Order of two Bloch levels at Γ in a simple cubic lattice with space group P4₃32

A particle in the infinite continuum has H = −∇² + V, with

V = 0.1 C₁ + 0.2 C₂ + 0.1 C₃
C₁ = sin(x + y) + sin(x − y) + cyclic
C₂ = cos x cos y cos z + sin x sin y sin z
C₃ = sin 2x sin y + sin 2x cos z + cyclic

Lengths are in units of a/2π and energies of (2πħ/a)²/2m, for a cube of side a. Reciprocal vectors G = (h, j, l) have integer entries, and |G|² = h² + j² + l².

At Bloch vector k = (0, 0, 0), sector A is odd under (x, y, z) → (−x, y + π, −z + π) and (−x + 3π/2, z + π/2, y + 3π/2). Sector B is even under (−z + π/2, −y + π/2, −x + π/2), and odd under (−x + π, −y, z + π). Bound their lowest levels, E_A and E_B, and Δ = E_B − E_A. “+ cyclic” adds the two images, under x → y → z → x, of all the terms before it in its sum.

Bounds are rounded outwards (lower ones down, upper ones up), and each term in a sum's upper bound is rounded up. Percentages and bounds on Δ come from the printed numbers.

Term by term V ≥ −(0.1×6 + 0.2×2 + 0.1×6) = −1.6, and subdividing the cell proves V ≥ v = −0.301.

Sector A has symmetrized waves of kinetic energy 1, 2, 3, …, of which ten are needed.

function | kinetic energy t | mean square
f₁ = sin y − cos z | 1 | 1
f₂ = cos x cos y − sin x sin z | 2 | 1/2
f₃ = cos x sin y sin z − sin x cos y cos z | 3 | 1/4
f₄ = sin x sin 2y − cos x sin 2z | 5 | 1/2
f₅ = cos 2y cos z + sin y cos 2z | 5 | 1/2
f₆ = sin x cos 2y sin z + cos x cos y cos 2z | 6 | 1/4
f₇ = cos x sin 2y cos z − sin x sin y sin 2z | 6 | 1/4
f₈ = sin 2x cos 2y + sin 2x cos 2z | 8 | 1/2
f₉ = cos x cos 3y + sin x sin 3z | 10 | 1/2
f₁₀ = cos 3y sin z + cos y sin 3z | 10 | 1/2

C₁f₁ = −f₁ + 2 f₃ + f₄ − f₅
C₂f₁ = −(1/2) f₂ − (1/2) f₆ + (1/2) f₇
C₃f₁ = (1/2) f₂ − f₇ − (1/2) f₈ − (1/2) f₉ − (1/2) f₁₀
Vf₁ = −0.1 f₁ − 0.05 f₂ + 0.2 f₃ + 0.1 f₄ − 0.1 f₅ − 0.1 f₆ − 0.05 f₈ − 0.05 f₉ − 0.05 f₁₀

So f₁ has energy θ = 1 − 0.1 = 0.9, and squared couplings (after normalization) w₂ = 0.05²/2 = 0.00125, w₃ = 0.2²/4 = 0.01, w₄ = 0.1²/2 = 0.005, w₅ = 0.1²/2 = 0.005, w₆ = 0.1²/4 = 0.0025, w₈ = 0.05²/2 = 0.00125, w₉ = 0.05²/2 = 0.00125 and w₁₀ = 0.05²/2 = 0.00125. Orthogonal to f₁, H ≥ t + v ≥ 2 − 0.301 = 1.699. By the Schur complement, any E below 1.699 with Σ w/(t + v − E) ≤ θ − E is a lower bound. At E = 0.889 the sum is 0.00125/0.81 + 0.01/1.81 + 0.01/3.81 + 0.0025/4.81 + 0.00125/6.81 + 0.0025/8.81 ≤ 0.0016 + 0.0056 + 0.0027 + 0.0006 + 0.0002 + 0.0003 = 0.0110, and θ − E = 0.011, so E_A ≥ 0.889. Temple's inequality, with variance Σw = 0.0275 and the second level at least 1.699, gives 0.9 − 0.0275/0.799 ≥ 0.865. V averages 0 in f₃, so f₁ + u f₃ has energy (0.9 + 0.1 u + 0.75 u²)/(1 + 0.25 u²), and u = −0.095 gives E_A ≤ 0.896.

Sector B starts at t = 1, 2, 2, …, of which 14 are needed.

function | t | mean square
g₁ = cos x + sin z | 1 | 1
g₂ = sin x sin y + cos y cos z | 2 | 1/2
g₃ = sin x cos z | 2 | 1/4
g₄ = cos x sin y cos z + sin x cos y sin z | 3 | 1/4
g₅ = sin 2y | 4 | 1/2
g₆ = sin 2x cos y + sin y sin 2z | 5 | 1/2
g₇ = cos 2x sin z − cos x cos 2z | 5 | 1/2
g₈ = cos 2x cos y cos z − sin x sin y cos 2z | 6 | 1/4
g₉ = sin 2x sin y sin z + cos x cos y sin 2z | 6 | 1/4
g₁₀ = cos x sin 2y sin z | 6 | 1/8
g₁₁ = cos 2x sin 2y − sin 2y cos 2z | 8 | 1/2
g₁₂ = sin 2x sin 2z | 8 | 1/4
g₁₃ = sin 3x sin y − cos y cos 3z | 10 | 1/2
g₁₄ = sin 3x cos z − sin x cos 3z | 10 | 1/2

C₁g₁ = g₁ + 2 g₄ + g₆ + g₇
C₂g₁ = (1/2) g₂ + (1/2) g₈ + (1/2) g₉
C₃g₁ = (1/2) g₂ + g₃ + g₅ + g₉ + 2 g₁₀ + (1/2) g₁₁ + g₁₂ + (1/2) g₁₃ + (1/2) g₁₄
Vg₁ = 0.1 g₁ + 0.15 g₂ + 0.1 g₃ + 0.2 g₄ + 0.1 g₅ + 0.1 g₆ + 0.1 g₇ + 0.1 g₈ + 0.2 g₉ + 0.2 g₁₀ + 0.05 g₁₁ + 0.1 g₁₂ + 0.05 g₁₃ + 0.05 g₁₄

Here θ = 1 + 0.1 = 1.1, and w₂ = 0.15²/2 = 0.01125, w₃ = 0.1²/4 = 0.0025, w₄ = 0.2²/4 = 0.01, w₅ = 0.1²/2 = 0.005, w₆ = 0.1²/2 = 0.005, w₇ = 0.1²/2 = 0.005, w₈ = 0.1²/4 = 0.0025, w₉ = 0.2²/4 = 0.01, w₁₀ = 0.2²/8 = 0.005, w₁₁ = 0.05²/2 = 0.00125, w₁₂ = 0.1²/4 = 0.0025, w₁₃ = 0.05²/2 = 0.00125 and w₁₄ = 0.05²/2 = 0.00125. E must stay below 2 − 0.301 = 1.699. At E = 1.062 the sum is 0.01375/0.637 + 0.01/1.637 + 0.005/2.637 + 0.01/3.637 + 0.0175/4.637 + 0.00375/6.637 + 0.0025/8.637 ≤ 0.0216 + 0.0062 + 0.0019 + 0.0028 + 0.0038 + 0.0006 + 0.0003 = 0.0372, and θ − E = 0.038, so E_B ≥ 1.062. Temple's inequality, with variance Σw = 0.0625, gives 1.1 − 0.0625/0.599 ≥ 0.995. V averages 0 in g₂, so g₁ + u g₂ has energy (1.1 + 0.15 u + u²)/(1 + 0.5 u²), and u = −0.16 gives E_B ≤ 1.088.

So far 0.166 ≤ Δ ≤ 0.199, which already puts A lower. Now let P project on a sector's n functions of least kinetic energy, listed above or not. Ritz's upper bound ignores the rest. Schur's lower bound keeps the couplings to them, but lowers V to −0.301 among them. Aronszajn's lowers W = V + 0.301 ≥ 0 to WP(PWP)⁻¹PW, and also bounds the second level, which Temple's inequality needs.

sector | n | Ritz (upper) | Schur | Aronszajn | Temple | (upper − best lower)/splitting | time
A | 1 | 0.900 | 0.889 | 0.889 | 0.865 | 6.0% | 5 ms
A | 3 | 0.8942 | 0.8907 | 0.8907 | 0.8803 | 1.9% | 4 ms
A | 9 | 0.89134 | 0.89097 | 0.89097 | 0.88867 | 0.20% | 5 ms
A | 20 | 0.8909869 | 0.8909855 | 0.8909855 | 0.8909718 | 0.00076% | 6 ms
B | 1 | 1.100 | 1.062 | 1.066 | 0.995 | 18% | 4 ms
B | 3 | 1.087 | 1.073 | 1.073 | 1.029 | 7.6% | 4 ms
B | 8 | 1.0788 | 1.0746 | 1.0747 | 1.0520 | 2.2% | 4 ms
B | 20 | 1.075049 | 1.075034 | 1.075034 | 1.074857 | 0.0082% | 5 ms
B | 44 | 1.07503528 | 1.07503494 | 1.07503494 | 1.07502727 | 0.00018% | 9 ms

Hence 0.18404804 ≤ Δ ≤ 0.18404978, and A is lower. The table's percentages take the splitting as 0.18404891. Among all the levels at this k (uncertified), E_A is shared by bands 2 to 4 and E_B is shared by bands 5 to 7.

First-order perturbation theory gives Δ = 0.2. Second order gives 0.9 − 0.00125/1 − 0.01/2 − 0.01/4 − 0.0025/5 − 0.00125/7 − 0.0025/9 ≈ 0.89029 for A, which is provably too low, by about 0.38% of |Δ|. For B it gives 1.1 − 0.01375/1 − 0.01/2 − 0.005/3 − 0.01/4 − 0.0175/5 − 0.00375/7 − 0.0025/9 ≈ 1.07277, which is provably too low, by about 1.2% of |Δ|.

Against E_B ≈ 1.075035, at n = 8 the Ritz value, 1.078715, is 0.003680 too high and the Schur bound, 1.074698, is 0.000337 too low. The omitted part of the state has mean kinetic energy 6.4 and mean potential 0.15 (uncertified), where the bound assumes −0.301. Giving every omitted function the least of their kinetic energies, 6, makes the Schur bound 1.074226, which multiplies its error by 2.4. Using the floor −1.6 instead makes the Schur bound 1.073265, which multiplies its error by 5.3.